A sum of squares for a compass model on a graph of six sites and eight bonds

Each site has a spin ½ with Pauli matrices X, Y, Z, and a string is a product of these. Enclose the lowest eigenvalue E₀ of
  (a) H = Y₁Y₂ + Z₁Z₃ + 4X₂X₃ + Z₂Z₄ + X₃X₄ + 4Z₃Z₅ + 4Y₃Y₆ + X₅X₆
  (b) H = X₁X₂ + Z₁Z₃ + Y₂Y₃ + Z₂Z₄ + X₃X₄ + Z₃Z₅ + Y₃Y₆ + X₅X₆

Bounds are rounded outwards (lower ones down, upper ones up). Unless stated otherwise, percentages come from the rounded numbers as printed.

(a) Giving each term its own lowest eigenvalue, E₀ ≥ −17. The aim is to write the energy as a constant plus squares A†A, whose means cannot be negative. In A†A, two strings with real coefficients leave a cross term only if they commute, and a relative factor i reverses that. Take
  A₁ = 12 + 10Z₃Z₅ + 10Y₃Y₆ + 2iX₂Y₃Z₅ + 3iY₃X₄Z₅ − 4iY₃X₅Z₆ − 5iX₂Z₃Y₆
    A₁†A₁ = 398 + 240Z₃Z₅ + 240Y₃Y₆ + 140X₂X₃ + 60X₃X₄ + 80X₅X₆ + 12X₂X₄ + 40X₂X₃X₅X₆
  A₂ = 5 + 10X₂X₃ − 2X₅X₆ + 3iY₁Z₂X₃ − 3iZ₁X₂Y₃ − 3iY₂X₃Z₄
    A₂†A₂ = 156 + 100X₂X₃ − 20X₅X₆ − 40X₂X₃X₅X₆ + 60Y₁Y₂ + 60Z₁Z₃ + 60Z₂Z₄ + 18Z₁Z₂Z₃Z₄
Let W = A₁†A₁ + A₂†A₂, and compare it with the energy term by term:
operator | coefficient in W | in 60H
Y₁Y₂ | 60 | 60
Z₁Z₃ | 60 | 60
X₂X₃ | 140 + 100 = 240 | 240
Z₂Z₄ | 60 | 60
X₃X₄ | 60 | 60
Z₃Z₅ | 240 | 240
Y₃Y₆ | 240 | 240
X₅X₆ | 80 − 20 = 60 | 60
X₂X₄ | 12 | 0
X₂X₃X₅X₆ | 40 − 40 = 0 | 0
Z₁Z₂Z₃Z₄ | 18 | 0
1 | 398 + 156 = 554 | 0
So 60H = W − 554 − 12X₂X₄ − 18Z₁Z₂Z₃Z₄. As ⟨W⟩ ≥ 0 and no string's mean exceeds 1 in size, E₀ ≥ (−554 − 12 − 18)/60 = −146/15 ≥ −9.7334.

For an upper bound, take these blocks side by side (unnormalized, with Z = 1 on ↑):
  5|↑↑↑⟩ + 7|↑↑↓⟩ + 7|↑↓↑⟩ + 5|↑↓↓⟩ − |↓↑↑⟩ − |↓↑↓⟩ + |↓↓↑⟩ + |↓↓↓⟩ on sites 1, 2 and 4, with ⟨Z₁⟩ = ⟨X₄⟩ = 18/19, ⟨X₂⟩ = 17/19, ⟨Y₁Y₂⟩ = ⟨Z₂Z₄⟩ = −6/19
  4|↑↑↑⟩ − |↑↑↓⟩ + 3|↑↓↑⟩ − 2|↑↓↓⟩ − 5|↓↑↑⟩ + 6|↓↑↓⟩ − |↓↓↑⟩ + 2|↓↓↓⟩ on sites 3, 5 and 6, with ⟨X₃⟩ = −11/16, ⟨Z₃⟩ = −3/8, ⟨Y₃Y₆⟩ = −23/48, ⟨Z₃Z₅⟩ = −13/24, ⟨X₅X₆⟩ = −9/16
A term's mean is the product of its parts' means in the blocks. This gives ⟨H⟩ = −6/19 + (18/19)·(−3/8) + 4·(17/19)·(−11/16) − 6/19 + (−11/16)·(18/19) + 4·(−13/24) + 4·(−23/48) − 9/16 = −7975/912 ≤ −8.7445.

Hence −9.7334 ≤ E₀ ≤ −8.7445, a gap of 11% of the trial energy's depth below the spectrum's mean (at 0). Numerically (uncertified) E₀ ≈ −9.3280, so the upper bound has 59% of the slack. Of the unrounded lower bound's slack in the ground state, in shares rounded to add up, the squares in turn hold 49%, 32%, and the leftover terms 19%.

(b) Term by term, E₀ ≥ −8. Take
  A₁ = 3 + 5Z₃Z₅ + iZ₁Y₃X₄ + 4iZ₃Y₅X₆ − 2iX₃Z₅Y₆
    A₁†A₁ = 55 + 30Z₃Z₅ + 10Z₁X₃X₄Z₅ + 40X₅X₆ + 20Y₃Y₆
  A₂ = 10 + 6X₁X₂ + 3Y₂Y₃ + 6Z₂Z₄ − Y₂Y₆
    A₂² = 182 + 120X₁X₂ + 60Y₂Y₃ + 120Z₂Z₄ − 20Y₂Y₆ − 6Y₃Y₆
  A₃ = 3Z₁Z₃ − 3X₃X₄ − iZ₁Y₂X₃ − iY₂Z₃X₄ + 4iZ₁Y₃X₄ − iZ₁X₃Y₆ − iZ₃X₄Y₆ + Z₁Z₅
    A₃†A₃ = 39 + 12Y₂Y₃ + 24X₃X₄ + 12Y₃Y₆ + 6Z₃Z₅ + 24Z₁Z₃ − 6Z₁X₃X₄Z₅ + 4Y₂Y₆
Let W = 3A₁†A₁ + A₂² + 5A₃†A₃:
operator | in W | in 120H
X₁X₂ | 120 | 120
Z₁Z₃ | 5·24 = 120 | 120
Y₂Y₃ | 60 + 5·12 = 120 | 120
Z₂Z₄ | 120 | 120
X₃X₄ | 5·24 = 120 | 120
Z₃Z₅ | 3·30 + 5·6 = 120 | 120
Y₃Y₆ | 3·20 − 6 + 5·12 = 114 | 120
X₅X₆ | 3·40 = 120 | 120
Z₁X₃X₄Z₅ | 3·10 + 5·(−6) = 0 | 0
Y₂Y₆ | −20 + 5·4 = 0 | 0
1 | 3·55 + 182 + 5·39 = 542 | 0
So 120H = W − 542 + 6Y₃Y₆. Thus E₀ ≥ (−542 − 6)/120 = −137/30 ≥ −4.5667.

For an upper bound, take these blocks side by side:
  4|↑↓⟩ − |↓↑⟩ on sites 1 and 2, with ⟨Z₁⟩ = 15/17, ⟨Y₂⟩ = 0, ⟨Z₂⟩ = −15/17, ⟨X₁X₂⟩ = −8/17
  |↑↑↑⟩ + |↑↑↓⟩ + |↑↓↑⟩ − |↑↓↓⟩ − 5|↓↑↑⟩ + 5|↓↑↓⟩ on sites 3, 4 and 6, with ⟨Y₃⟩ = 0, ⟨Z₃⟩ = −23/27, ⟨Z₄⟩ = 25/27, ⟨X₆⟩ = −25/27, ⟨X₃X₄⟩ = ⟨Y₃Y₆⟩ = −10/27
  2|↑⟩ + |↓⟩ on site 5, with ⟨X₅⟩ = 4/5, ⟨Z₅⟩ = 3/5
This gives ⟨H⟩ = −8/17 + (15/17)·(−23/27) + (−15/17)·(25/27) − 10/27 + (−23/27)·(3/5) − 10/27 + (4/5)·(−25/27) = −9253/2295 ≤ −4.0318.

Hence −4.5667 ≤ E₀ ≤ −4.0318, a gap of 13% of the trial energy's depth below the spectrum's mean (at 0). Numerically E₀ ≈ −4.4708, so the upper bound has 82% of the slack. The squares hold 24%, 21%, 22%, and the leftover terms 33%.